An exciton in a spherical nanocrystal with an ionized donor

An electron (1) and a hole (2) have the mass ratio m₂/m₁ = 1.5. In excitonic units, without image forces, H = −0.3∇₁² − 0.2∇₂² − 2/r₁ + 2/r₂ − 1/r₁₂, in the continuum ball r < 0.25, with ψ = 0 at its wall. Enclose E, the lowest L = 0 level.

Bounds are rounded outwards (lower ones, floors and orbital energies down, and upper ones and Ritz values up). Gaps and differences come from the printed numbers.

With T₁ and T₂ the kinetic terms, 0.05T₁ + 0.05T₂ − 1/r₁₂ is hydrogen-like with 1/μ = 0.05, so it's at least −μ/2 ≥ −10.0. The rest, with 0.95T₁ and 0.95T₂, has independent particles. Their orbitals, bounded by local energies and named as in hydrogen, put floors under the first levels. The last column is an estimate from above, from the largest basis below.
level | orbitals | their energies | floor | Ritz value
1 | 1s 1s | 24.6, 48.5 | 63.1 | 70.0
2 | 2p 2p | 77.1, 75.9 | 143.0 | 153.6
3 | 1s 2s | 24.6, 144.3 | 158.9 | 170.3
4 | 2s 1s | 154.7, 48.5 | 193.2 | 207.6
5 | 3d 3d | 138.3, 113.9 | 242.2 | 258.2
Given a floor ρ under level 2, Temple's inequality is E ≥ ⟨H⟩ − variance/(ρ − ⟨H⟩) for ⟨H⟩ < ρ. Lehmann's method optimizes it, and can use any later floor that exceeds the previous level's Ritz value, as at levels 2, 3, 4 and 5.

Let x₁, x₂ and x₁₂ be the distances in units of the radius. Trial functions are (1 − x₁)(1 − x₂) times a polynomial Q in them.
Q = 1 has, in the unit ball, ⟨−½∇₁²⟩ = 5, ⟨−½∇₂²⟩ = 5, ⟨1/x₁⟩ = 5/2, ⟨1/x₂⟩ = 5/2 and ⟨1/x₁₂⟩ = 25/14. In H these count 9.6, 6.4, −8, 8 and −4 times. So ⟨H⟩ ≈ 48.00 + 32.00 − 20.00 + 20.00 − 7.14, and E ≤ 72.9. With variance 1046, Temple subtracts 1046/70.14: E ≥ 57.9, which is weaker than level 1's floor.
Q = 4 − x₁ + 2x₂ − x₁₂ has ⟨−½∇₁²⟩ = 20724/4057, ⟨−½∇₂²⟩ = 205953/40570, ⟨1/x₁⟩ = 10978/4057, ⟨1/x₂⟩ = 47087/20285 and ⟨1/x₁₂⟩ = 76367/40570. So ⟨H⟩ ≈ 49.04 + 32.49 − 21.65 + 18.57 − 7.53, and E ≤ 71.0. With variance 465.6, Temple subtracts 465.6/72.08: E ≥ 64.4.
Q = 9 + 3x₁ + 27x₂ − 3x₁₂ − 7x₁² − 3x₁x₂ − 17x₂² + x₁x₁₂ − 2x₂x₁₂ + x₁₂² has ⟨−½∇₁²⟩ ≈ 5.05171, ⟨−½∇₂²⟩ ≈ 5.04273, ⟨1/x₁⟩ ≈ 2.66776, ⟨1/x₂⟩ ≈ 2.24109 and ⟨1/x₁₂⟩ ≈ 1.83780. So ⟨H⟩ ≈ 48.496 + 32.273 − 21.342 + 17.929 − 7.351, and E ≤ 70.1. With variance 22.34, Temple subtracts 22.34/73.00: E ≥ 69.6.

All Q up to a given degree, with gaps relative to ⟨1/r₁₂⟩ ≈ 7.36:
degree | functions | level whose floor is used | Lehmann lower | Ritz upper | relative gap | seconds, given the integrals
0 | 1 | 2 | 57 | 72.9 | 2.2 | 0.007
1 | 4 | 2 | 65.4 | 70.91 | 0.75 | 0.02
2 | 10 | 2 | 69.85 | 70.004 | 0.021 | 0.02
3 | 20 | 5 | 69.975 | 69.9858 | 0.0015 | 0.02
4 | 35 | 5 | 69.98295 | 69.983288 | 4.6e-5 | 0.02
5 | 56 | 5 | 69.983209 | 69.9832435 | 4.7e-6 | 0.03
7 | 120 | 5 | 69.9832389 | 69.98324052 | 2.2e-7 | 0.04
9 | 220 | 5 | 69.98324019 | 69.98324046 | 3.7e-8 | 0.09
The first of these printed bounds to beat the floor 63.1 is at degree 1.

At degree 5, keeping only some powers of x₁₂, with the best Ritz value standing for E:
powers | functions | Lehmann | Ritz | E − Lehmann | Ritz − E
0 only | 21 | 69.78 | 70.09 | 0.20 | 0.11
0, 2, 4 | 34 | 69.918 | 69.996 | 0.065 | 0.013
0, 1 | 36 | 69.975 | 69.9864 | 0.0082 | 0.0032

The best function's kinetic energies are 48.51 and 32.25, and the central charge contributes −21.36 and 17.94 (uncertified). As the radius varies:
radius | lower | upper
0.15 | 205.573 | 205.574
0.2 | 112.603 | 112.604
0.25 | 69.983 | 69.984
0.3 | 47.053 | 47.054